Three different atoms in a one-dimensional trap

Atoms A, B and C of masses 4, 1 and 4 move on a continuous line, each in a harmonic trap with ħ = ω = 1. Pairs repel by gδ(x − x′), with g(AB) = 0.5, g(AC) = 10 and g(BC) = 2. E is the lowest level of even parity of the internal motion, without the centre of mass's ½.

Bounds are rounded outwards (lower ones down, upper ones up). Gaps come from the printed numbers.

In mass-scaled coordinates this is a plane oscillator, where a pair of reduced mass μ makes a δ line of strength γ = g√μ: 0.5√(4/5) = 0.44721 for AB, 10√2 = 14.142 for AC and 2√(4/5) = 1.7889 for BC. Each ordering fills a wedge of angle φ, with cos²φ = (4/5) × 2/4² = 1/10 (71.57°) for BAC, cos²φ = (4/5) × (4/5)/1² = 16/25 (36.87°) for ABC and cos²φ = 2 × (4/5)/4² = 1/10 (71.57°) for ACB. Free levels are 1, 3, 3, 3, 5, 5, 5, 5, …, and hard cores on all three pairs give 1 + 180°/71.57° in BAC, so 1 ≤ E ≤ 3.516.

In the free state with (0, 0) quanta along and across AB, √π V = 0.44721 + 14.142 + 1.7889 ≈ 16.378, so first order estimates 1 + 16.378/√π = 10.240, beyond even the hard-core value.

Weinstein weakens each line by letting it act on only n Hermite modes. With G their free resolvent, each negative eigenvalue of 1/γ + G(ε) is a level lifted above ε. Take ε = 2.26 and the mode exp(−x²/2), which leaves 1.76 for the motion across. On one line G = Γ(−0.63)/2Γ(−0.13) = 0.22666. Between lines √π G = Σⱼ C(2j, j) 4⁻ʲ cos²ʲφ/(2j + 1 − ε):
AB and AC: −1/1.26 + (1/20)/0.74 + (3/800)/2.74 + (1/3200)/4.74 + 2.73×10⁻⁵/6.74 + …, so the whole series gives G = −0.40884
AB and BC: −1/1.26 + (8/25)/0.74 + (96/625)/2.74 + (256/3125)/4.74 + 0.0459/6.74 + …, so G = −0.15519
AC and BC: −1/1.26 + (1/20)/0.74 + (3/800)/2.74 + (1/3200)/4.74 + 2.73×10⁻⁵/6.74 + …, so G = −0.40884.
On AB, AC and BC, 1/γ + G = [[2.23607 + 0.22666, −0.40884, −0.15519], [−0.40884, 0.07071 + 0.22666, −0.40884], [−0.15519, −0.40884, 0.55902 + 0.22666]], with eigenvalues −0.010, 1.02 and 2.54. Of one free level under 2.26, none can stay, so E ≥ 2.26. At 2.31, [[2.510, −0.389, −0.120], [−0.389, 0.344, −0.389], [−0.120, −0.389, 0.833]] lifts zero of one, too few.

Rayleigh–Ritz with polynomials in each wedge's polar coordinates gives upper bounds. Gaps are relative to the shift from 1, about 1.60.
n | trial functions | lower | upper | gap | time
1 | 7 | 2.26 | 2.70 | 28% | 0.12 s
2 | 19 | 2.571 | 2.604 | 2.1% | 0.13 s
4 | 61 | 2.5971 | 2.6025 | 0.34% | 0.17 s
8 | 127 | 2.6011 | 2.6024 | 0.081% | 0.25 s
16 | 271 | 2.60201 | 2.60239 | 0.024% | 0.52 s
32 | 433 | 2.60227 | 2.60239 | 0.0075% | 1.1 s
So 2.60227 ≤ E ≤ 2.60239. Eight modes give 2.373 without AB (whose trial ⟨V⟩ is 0.186), 1.691 without AC (whose trial ⟨V⟩ is 0.068) and 2.109 without BC (whose trial ⟨V⟩ is 0.199).

The same methods enclose the other low levels of this symmetry.
level | free | bounds (lower at n = 8) | all cores hard
second | 3 | [3.224458, 3.224514] | 1 + 180°/71.57° ≈ 3.515 in ACB
third | 3 | [4.17173, 4.17188] | 3 + 180°/71.57° ≈ 5.515 in BAC
fourth | 3 | [4.5251, 4.5289] | 3 + 180°/71.57° ≈ 5.515 in ACB
fifth | 5 | [5.19480, 5.19494] | 1 + 180°/36.87° ≈ 5.882 in ABC
sixth | 5 | [5.472057, 5.472071] | 1 + 360°/71.57° ≈ 6.030 in BAC

Scaling all couplings:
g(AB), g(AC), g(BC) | lower at n = 16 | upper
0.05, 1, 0.2 | 1.601553 | 1.601596
0.25, 5, 1 | 2.28653 | 2.28685
1, 20, 4 | 2.90112 | 2.90143
5, 100, 20 | 3.350096 | 3.350161